Entropy of a four-state model with anisotropic exclusions on the square lattice

Each site of the infinite square lattice is in one of the states a, b, c, d. Neighbours along x may not form the pair cd, and neighbours along y may not form the pairs ad, bc, bd or dd, in either order. All allowed configurations have weight 1. Bound κ = lim Z^(1/N), where Z sums these weights on a rectangle of N sites with free boundaries. The entropy per site is ln κ.

Bounds are rounded outwards (lower ones down, upper ones up). Gaps and percentages come from the printed numbers.

Let λₙ and μₙ be the growth factors of Z per row on an open strip and on a cylinder, with rows of n sites along x. Building Z column by column instead uses a matrix S that is symmetric, because the weights are mirror symmetric. Rayleigh's principle for S, with half of a strip as trial vector, gives κ^(n−m) ≥ λₙ/λₘ for odd m < n, and tr Sⁿ gives κⁿ ≤ μₙ for even n (Calkin–Wilf).

Each growth factor is the top eigenvalue of a transfer matrix T. Rows equivalent under spatial symmetry form one class. Entry (i, j) sums the weights of all rows of class j that can follow one of class i. Rows that are forbidden, or that nothing can follow, are left out.

Strip of 1, on a, b, c, d: T = [1 1 1 0; 1 1 0 0; 1 0 1 1; 0 0 1 0] has the characteristic factor x³ − 3x² + 3, so λ₁ ≈ 2.5321.
Strip of 2, on aa, ab, ac, ad, bb, bc, bd, cc, dd: T = [1 2 2 0 1 2 0 1 0; 1 2 1 0 1 1 0 0 0; 1 1 2 1 0 1 1 1 0; 0 0 1 0 0 1 0 1 0; 1 2 0 0 1 0 0 0 0; 1 1 1 1 0 1 1 0 0; 0 0 1 0 0 1 0 0 0; 1 0 2 2 0 0 0 1 1; 0 0 0 0 0 0 0 1 0] maps (9, 6, 7, 3, 4, 5, 2, 6, 1) to (55, 37, 45, 18, 25, 32, 12, 36, 6), so 18/3 ≤ λ₂ ≤ 45/7. Numerically, λ₂ ≈ 6.2331. Closing it changes nothing, so μ₂ = λ₂.
Cylinder of 3, on aaa, aab, aac, aad, abb, abc, abd, acc, add, bbb, bbc, bbd, bcc, bdd, ccc, ddd: T = [1 3 3 0 3 6 0 3 0 1 3 0 3 0 1 0; 1 3 2 0 3 4 0 1 0 1 2 0 1 0 0 0; 1 2 3 1 1 4 2 3 0 0 1 1 2 0 1 0; 0 0 1 0 0 2 0 2 0 0 1 0 2 0 1 0; 1 3 1 0 3 2 0 0 0 1 1 0 0 0 0 0; 1 2 2 1 1 3 2 1 0 0 1 1 1 0 0 0; 0 0 1 0 0 2 0 1 0 0 1 0 1 0 0 0; 1 1 3 2 0 2 2 3 1 0 0 0 1 1 1 0; 0 0 0 0 0 0 0 1 0 0 0 0 1 0 1 0; 1 3 0 0 3 0 0 0 0 1 0 0 0 0 0 0; 1 2 1 1 1 2 2 0 0 0 1 1 0 0 0 0; 0 0 1 0 0 2 0 0 0 0 1 0 0 0 0 0; 1 1 2 2 0 2 2 1 1 0 0 0 1 1 0 0; 0 0 0 0 0 0 0 1 0 0 0 0 1 0 0 0; 1 0 3 3 0 0 0 3 3 0 0 0 0 0 1 1; 0 0 0 0 0 0 0 0 0 0 0 0 0 0 1 0] maps (234, 160, 182, 74, 109, 129, 51, 140, 23, 73, 93, 35, 102, 16, 106, 7) to (3545, 2422, 2759, 1123, 1647, 1960, 775, 2115, 348, 1114, 1407, 533, 1547, 242, 1604, 106), so 2115/140 ≤ μ₃ ≤ 1114/73. Numerically, μ₃ ≈ 15.154.

Each eigenvalue lies between a Rayleigh quotient and the largest ratio (Tv)ᵢ/vᵢ of a positive vector (Collatz–Wielandt), and what follows uses those enclosures unrounded, or the exact values. The table takes the best m, and gives the least gap so far in ln κ over the entropy, Δ ≈ 0.906 per site. The time at n = 5 includes finding μ₅.
n | m | κ ≥ | κ ≤ | gap/Δ | time
2 | 1 | 2.4616 | 2.4967 | 1.6% | <0.01 s
3 | 1 | 2.4688 | – | 1.2% | <0.01 s
4 | 3 | 2.47413 | 2.47458 | 0.020% | <0.01 s
5 | 3 | 2.47431 | – | 0.012% | 0.01 s
6 | 5 | 2.4744403 | 2.4744498 | 0.00042% | 0.05 s
7 | 5 | 2.4744450 | – | 0.00021% | 0.07 s
8 | 7 | 2.47444829 | 2.47444853 | 1.1×10⁻⁵% | 1 s
9 | 7 | 2.47444842 | – | 4.9×10⁻⁶% | 2 s

Parity matters here: λ₃/λ₂ = 2.4762 exceeds κ and μ₅^(1/5) = 2.4744471 is below κ. In ln κ, the row n = 4 lies 0.014% of Δ below the best lower bound and 0.0059% above the best upper one, whereas the naive λ₄^(1/4) = 2.486 lies 0.51% above the upper. Strips and cylinders with rows along y give 2.4741 ≤ κ ≤ 2.4809 up to n = 6.

Altogether 2.47444842 ≤ κ ≤ 2.47444853, so 0.906017510 ≤ ln κ ≤ 0.906017556. Averaging each interaction independently, like Pauling, gives κ ≈ 4 × 7/8 × 9/16 = 1.9688, whose logarithm lies 25% of Δ below the lower bound.